Interstitial ordering on the pyrochlore lattice, with V₁, V₂ and W

The infinite pyrochlore lattice has sites (0,0,0), (1,1,0), (1,0,1), (0,1,1), repeated with periods (2,2,0), (2,0,2) and (0,2,2), with metric R² = x² + y² + z². Each site has an occupation n = 0 or 1, and H = Σ V nᵢnⱼ + Σ W nᵢnⱼnₖ, counting each pair once, with couplings labelled by symmetry class. The particles model guest atoms in the octahedral sites of a spinel framework, ignoring any lower symmetry of the host. W acts on every image of the equilateral triangle (0,0,0), (1,1,0), (1,0,1) (2 per site).

class | R² | example | pairs per site
1 | 2 | (0,0,0) to (1,1,0) | 3
2 | 6 | (0,0,0) to (2,−1,1) | 6

Bound the least energy per site E₀ at each filling θ from 0 to 1, for (V₁, V₂, W) = (6, 1, −3), (4, 1, 2), (2, 1, −1) and (20, 13, 11).

With spatial averages θ = ⟨n⟩, P = ⟨nᵢnⱼ⟩ and T = ⟨nᵢnⱼnₖ⟩, the energy per site is E = 3V₁P₁ + 6V₂P₂ + 2WT. An inequality that holds in every state of a small cluster can be averaged over all the cluster's symmetry images. That makes it a linear constraint on these moments in any configuration, periodic or not. Below, a, b, c, … are the values on a cluster's sites, in order, and brackets give the classes of their pairs. Coexisting domains of two structures attain the chord between their points (θ, E). Kanamori's method proves a chord to be E₀ by writing E minus the chord as a sum of nonnegative terms.

For (6, 1, −3), E = 18P₁ + 6P₂ − 6T. A search of periodic cells suggests these structures, with moments (θ, P₁, P₂, T):
I: the empty lattice; (0, 0, 0, 0); E = 0
II: particles only where x + y + z ≡ 0 mod 4 (4-site cell); (1/4, 0, 0, 0); E = 0
III: particles only where y ≡ 0 mod 2 (4-site cell); (1/2, 1/6, 1/6, 0); E = 4
IV: vacancies only where z ≡ 0 mod 3 (12-site cell); (2/3, 4/9, 1/3, 1/3); E = 8
V: the full lattice; (1, 1, 1, 1); E = 18

On the equilateral triangle a (0,0,0), b (1,1,0), c (1,0,1) [all pairs in class 1; abc in T], ⟨ab(1−c) + ac(1−b) + bc(1−a)⟩ = 3P₁ − 3T, so L₁ = P₁ − T ≥ 0.
Chord I–II is exact, as E = 6L₁ + 12P₁ + 6P₂ ≥ 0.
On the tetrahedron a (−1,−1,0), b (0,0,0), c (1,0,1), d (0,1,1) [ab, bc, bd, cd in class 1; ac, ad in 2; bcd in T], L₂ = ⟨abd + abc + acd(1−b) + (1−a)(1−b)(1−c)(1−d)⟩ = 1 − 4θ + 4P₁ + 2P₂ − T ≥ 0.
On the regular tetrahedron a (0,0,0), b (1,1,0), c (1,0,1), d (0,1,1), add these lines, whose means follow the arrows:
  −4(a + b + c + d) → −16θ
  4(ab + ac + ad + bc + bd + cd) → 24P₁
  −3(abc + abd + acd + bcd) → −12T
Over 2⁴ states the least sum is −4, so L₃ = 1 − 4θ + 6P₁ − 3T ≥ 0.
Chord II–III is exact, as E − (16θ − 4) = 3L₂ + L₃ ≥ 0.
On (2,2,0), (1,0,1), (3,1,2) [all pairs in class 2], the integer N = a+b+c has ⟨N⟩ = 3θ and ⟨N²⟩ = 3θ + 6P₂, so (N−1)(N−2) ≥ 0 gives L₄ = 1 − 3θ + 3P₂ ≥ 0.
On the sites of L₁, L₅ = ⟨(1−a)(1−b)(1−c)⟩ = 1 − 3θ + 3P₁ − T ≥ 0.
Chord III–IV is exact, as E − (24θ − 8) = 2L₄ + 6L₅ ≥ 0.
On (0,0,0), (2,−1,1) [in class 2], L₆ = ⟨(1−a)(1−b)⟩ = 1 − 2θ + P₂ ≥ 0.
Chord IV–V is exact, as E − (30θ − 12) = 6L₅ + 6L₆ ≥ 0.

So at chemical potential μ the ground state has θ = 1/4 for 0 < μ < 16, θ = 1/2 for 16 < μ < 24 and θ = 2/3 for 24 < μ < 30. A linear program at fixed θ also bounds E₀, starting from the range that the one-site moment leaves each term alone (Fréchet's inequalities). The table gives its bound at the θ of II, III and IV as larger clusters are admitted, and the worst gap there, relative to the 45/32 by which II beats a random arrangement with the same θ, which has E = 45/32.

θ | 1/4 | 1/2 | 2/3 | gap
each term alone (Fréchet) | −3/2 | −3 | 4 | 498%
plus L on ≤ 3 sites | 0 | 4 | 8 | 0
plus L on ≤ 4 sites | 0 | 4 | 8 | 0

For (4, 1, 2), E = 12P₁ + 6P₂ + 4T. The candidates are:
I: θ = 0, E = 0
II: θ = 1/4, E = 0
III: θ = 1/2, E = 3
VI: vacancies only where x − y + z ≡ 2 mod 4 (4-site cell); (3/4, 1/2, 1/2, 1/4); E = 10
V: θ = 1, E = 22

Chord I–II is exact, as E = 12P₁ + 6P₂ + 4T ≥ 0.
Chord II–III is exact, as E − (12θ − 3) = 3L₂ + 7T ≥ 0.
On the tetrahedron a (−1,−1,0), b (0,0,0), c (1,0,1), d (0,1,1) [ab, bc, bd, cd in 1; ac, ad in 2], N = a+b+c+d has ⟨N⟩ = 4θ and ⟨N²⟩ = 4θ + 8P₁ + 4P₂, so (N−2)(N−3) ≥ 0 gives L₇ = 3 − 8θ + 4P₁ + 2P₂ ≥ 0.
On the sites of L₃, add:
  a + b + c + d → 4θ
  −2(ab + ac + ad + bc + bd + cd) → −12P₁
  3(abc + abd + acd + bcd) → 12T
Over 2⁴ states the least sum is 0, so L₈ = θ − 3P₁ + 3T ≥ 0.
Chord III–VI is exact, as E − (28θ − 11) = 2L₅ + 3L₇ + 2L₈ ≥ 0.
On the sites of L₁, ⟨a(1−b)(1−c) + b(1−a)(1−c) + c(1−a)(1−b)⟩ = 3θ − 6P₁ + 3T, so L₉ = θ − 2P₁ + T ≥ 0.
Chord VI–V is exact, as E − (48θ − 26) = 20L₅ + 6L₆ + 24L₉ ≥ 0.
So θ = 1/4 for 0 < μ < 12, θ = 1/2 for 12 < μ < 28 and θ = 3/4 for 28 < μ < 48.

For (2, 1, −1), E = 6P₁ + 6P₂ − 2T. The candidates are:
I: θ = 0, E = 0
II: θ = 1/4, E = 0
VII: particles only at (0,−2,−2), (1,3,−2), (1,−2,−1), (2,−2,0), (0,0,0), (1,1,0), (3,3,0), (3,−2,1), (1,0,1), (0,1,1), (2,3,1), (1,4,1), (1,−2,3), (3,0,3), (2,1,3), (0,3,3), (3,4,3), (1,1,4), (0,4,4), with periods (4,0,0), (2,0,6), (0,8,0) (48-site cell); (19/48, 5/36, 11/144, 1/12); E = 9/8
VIII: particles only at (0,−2,−2), (1,3,−2), (0,3,−1), (2,−2,0), (0,0,0), (1,1,0), (3,3,0), (1,5,0), (3,−2,1), (1,0,1), (0,1,1), (2,3,1), (1,3,2), (1,−2,3), (3,0,3), (0,3,3), (2,5,3), (0,0,4), (1,1,4), (1,5,4), with periods (4,0,0), (2,0,6), (0,8,0) (48-site cell); (5/12, 11/72, 13/144, 1/12); E = 31/24
III: θ = 1/2, E = 2
IV: θ = 2/3, E = 4
V: θ = 1, E = 10

Chord I–II is exact, as E = 2L₁ + 4P₁ + 6P₂ ≥ 0.
On a (2,0,−2), b (3,1,−2), c (3,0,−1), d (2,1,−1), e (3,−1,0), f (0,0,0), g (4,0,0), k (1,1,0), l (2,2,0), m (3,3,0), o (2,−1,1), p (1,0,1), r (0,1,1), s (4,1,1), t (3,2,1), u (2,3,1), v (2,0,2), w (3,1,2), add:
  −2(a + b + e + f + g + m + o + r + s + u + v + w) − 5(c + p + t) − 7(d + k + l) → −60θ
  3(cd + dk + dl + kl + kp + lt) + 2(ac + ad + bc + bd + fk + fp + kr + lm + lu + mt + pr + tu) + ab + ce + cg + fr + mu + op + pv + st + tw → 51P₁
  2(ck + cl + dp + dt + kt + lp) + ae + ak + bg + bl + co + cs + de + df + dg + dm + ep + es + ev + fo + go + gt + gw + ko + ku + kv + lr + ls + lw + ms + ow + pw + rv + sv + tv + uw → 42P₂
  −(abd + dkl + fkr + lmu) − 2(acd + bcd + fkp + kpr + lmt + ltu) → −16T
Over 2¹⁸ states the least sum is −15, so L₁₀ = 15 − 60θ + 51P₁ + 42P₂ − 16T ≥ 0.
On a (2,0,−2), b (0,2,−2), c (0,−1,−1), d (−1,0,−1), e (3,0,−1), f (2,1,−1), g (1,2,−1), k (0,3,−1), l (0,0,0), m (1,1,0), o (2,2,0), p (2,−1,1), r (1,0,1), s (0,1,1), t (−1,2,1), u (3,2,1), v (2,3,1), w (2,0,2), β (0,2,2), add:
  −(a + b + c + d + e + k + p + t + u + v + w + β) − 4(f + g + l + o + r + s) − 12m → −48θ
  4(fm + gm + lm + mo + mr + ms) + 2(fg + fo + go + lr + ls + rs) → 36P₁
  2(fl + fr + gl + gs + or + os) + ac + ag + am + bd + bf + bm + cm + cr + dm + ds + em + eo + ep + fu + gv + km + ko + kt + lp + lt + mp + mt + mu + mv + mw + mβ + rβ + sw + uw + vβ → 42P₂
  −2(fgm + fmo + gmo + lmr + lms + mrs) → −12T
Over 2¹⁹ states the least sum is −12, so L₁₁ = 2 − 8θ + 6P₁ + 7P₂ − 2T ≥ 0.
Chord II–VII is not proved: E − ((54/7)θ − 206/105) = (2/35)L₃ + (2/15)L₄ + (2/35)L₁₀ + (16/35)L₁₁ ≥ 0 falls 1/30 short.
Chord VII–VIII is not proved: E − (8θ − 52/25) = (2/25)L₃ + (8/25)L₄ + (2/25)L₁₀ + (6/25)L₁₁ ≥ 0 falls 23/600 short, at moments (31/75, 7/45, 2/25, 7/75) for which no structure was found.
On a (3,0,−1), b (2,1,−1), c (3,−1,0), d (4,0,0), e (1,1,0), f (2,2,0), g (2,−1,1), k (1,0,1), l (0,1,1), m (4,1,1), o (3,2,1), p (2,3,1), r (2,0,2), s (3,1,2), t (0,2,2), u (1,3,2), v (2,1,3), w (1,2,3), add:
  −3(a + b + c + d + g + l + m + p + t + u + v + w) − 8(e + f + k + o + r + s) → −84θ
  4(ef + ek + fo + kr + os + rs) + 2(be + bf + el + fp + gk + gr + kl + mo + ms + op + rv + sv) + ab + ac + ad + cd + cg + dm + lt + pu + tu + tw + uw + vw → 60P₁
  2(ae + af + ck + cr + do + ds + eo + er + et + fk + fs + fu + ks + kt + or + ou + rw + sw) + ag + am + bc + bd + bk + bo + cm + dg + eg + ep + fl + fm + gs + kv + lr + lu + lw + mr + ov + ps + pt + pw + tv + uv → 60P₂
  −(acd + tuw) − 2(bef + ekl + fop + gkr + mos + rsv) → −14T
Over 2¹⁸ states the least sum is −22, so L₁₂ = 11 − 42θ + 30P₁ + 30P₂ − 7T ≥ 0.
Chord VIII–III is not proved: E − ((17/2)θ − 119/52) = (37/208)L₃ + (61/104)L₄ + (1/13)L₁₀ + (7/208)L₁₂ ≥ 0 falls 1/26 short, at moments (11/26, 2/13, 7/78, 1/13) for which no structure was found.
Chord III–IV is exact, as E − (12θ − 4) = 2L₄ + 2L₅ ≥ 0.
Chord IV–V is exact, as E − (18θ − 8) = 2L₅ + 6L₆ ≥ 0.
So θ = 2/3 for 12 < μ < 18. This leaves out the structures next to an unproved chord. At θ = 1/2 the linear program's bound, with Fréchet's inequalities always kept, drops from 2 to 49/26 without L₄. No other single L matters there.

For (20, 13, 11), E = 60P₁ + 78P₂ + 22T. The candidates are:
I: θ = 0, E = 0
II: θ = 1/4, E = 0
IX: particles only where z ≡ 0 mod 3 (12-site cell); (1/3, 1/9, 0, 0); E = 20/3
III: θ = 1/2, E = 23
VI: θ = 3/4, E = 149/2
V: θ = 1, E = 160

Chord I–II is exact, as E = 60P₁ + 78P₂ + 22T ≥ 0.
Chord II–IX is exact, as E − (80θ − 20) = 10L₁₁ + 8P₂ + 42T ≥ 0.
On a (2,1,−1), b (1,2,−1), c (0,0,0), d (1,1,0), e (2,2,0), f (1,0,1), g (0,1,1), add:
  −(a + b + c + e + f + g) − 2d → −8θ
  ad + bd + cd + de + df + dg → 6P₁
  ac + af + bc + bg + ef + eg → 6P₂
  abe + cfg → 2T
Over 2⁷ states the least sum is −2, so L₁₃ = 1 − 4θ + 3P₁ + 3P₂ + T ≥ 0.
Chord IX–III is exact, as E − (98θ − 26) = 6L₄ + 20L₁₃ + 2T ≥ 0.
On the tetrahedron a (−1,−1,0), b (0,0,0), c (1,0,1), d (0,1,1) [ab in 1; ac, ad in 2; bcd in T], L₁₄ = ⟨abcd + b(1−a)(1−c)(1−d) + (1−a)(1−b)(1−d) + (1−a)(1−b)(1−c)⟩ = 2 − 5θ + P₁ + 2P₂ + T ≥ 0.
On the sites of L₁₃, add:
  −3(a + b + c + e + f + g) − 4d → −22θ
  ab + ad + ae + bd + be + cd + cf + cg + de + df + dg + fg → 12P₁
  ac + af + bc + bg + ef + eg → 6P₂
  −(abe + cfg) → −2T
Over 2⁷ states the least sum is −8, so L₁₅ = 4 − 11θ + 6P₁ + 3P₂ − T ≥ 0.
On the sites of L₁₂, add:
  −4(b + g + l + m + p + v) − 5(a + c + d + t + u + w) − 10(e + f + k + o + r + s) → −114θ
  2(ef + ek + fo + kr + os + rs) + ab + cg + dm + lt + pu + vw → 18P₁
  2(ae + af + ck + cr + do + ds + eo + er + et + fk + fs + fu + ks + kt + or + ou + rw + sw) + ag + am + bc + bd + bk + bo + cm + dg + eg + ep + fl + fm + gs + kv + lr + lu + lw + mr + ov + ps + pt + pw + tv + uv → 60P₂
  2(bef + ekl + fop + gkr + mos + rsv) + acd + tuw → 14T
Over 2¹⁸ states the least sum is −44, so L₁₆ = 22 − 57θ + 9P₁ + 30P₂ + 7T ≥ 0.
On a cluster of 18 sites, optimized weights (not listed), checked on all 2¹⁸ states, give L₁₇ = 46 − 117θ + 24P₁ + 54P₂ + 11T ≥ 0.
Chord III–VI is not proved: E − (206θ − 6968/87) = (688/29)L₁₄ + (146/29)L₁₅ + (16/87)L₁₆ + (16/87)L₁₇ ≥ 0 falls 8/87 short, at moments (52/87, 80/261, 74/261, 10/87) for which no structure was found.
Chord VI–V is exact, as E − (342θ − 182) = 104L₅ + 78L₆ + 126L₉ ≥ 0.
So θ = 1/4 for 0 < μ < 80 and θ = 1/3 for 80 < μ < 98. This leaves out the structures next to an unproved chord.

The searches whose results were kept took 9 s.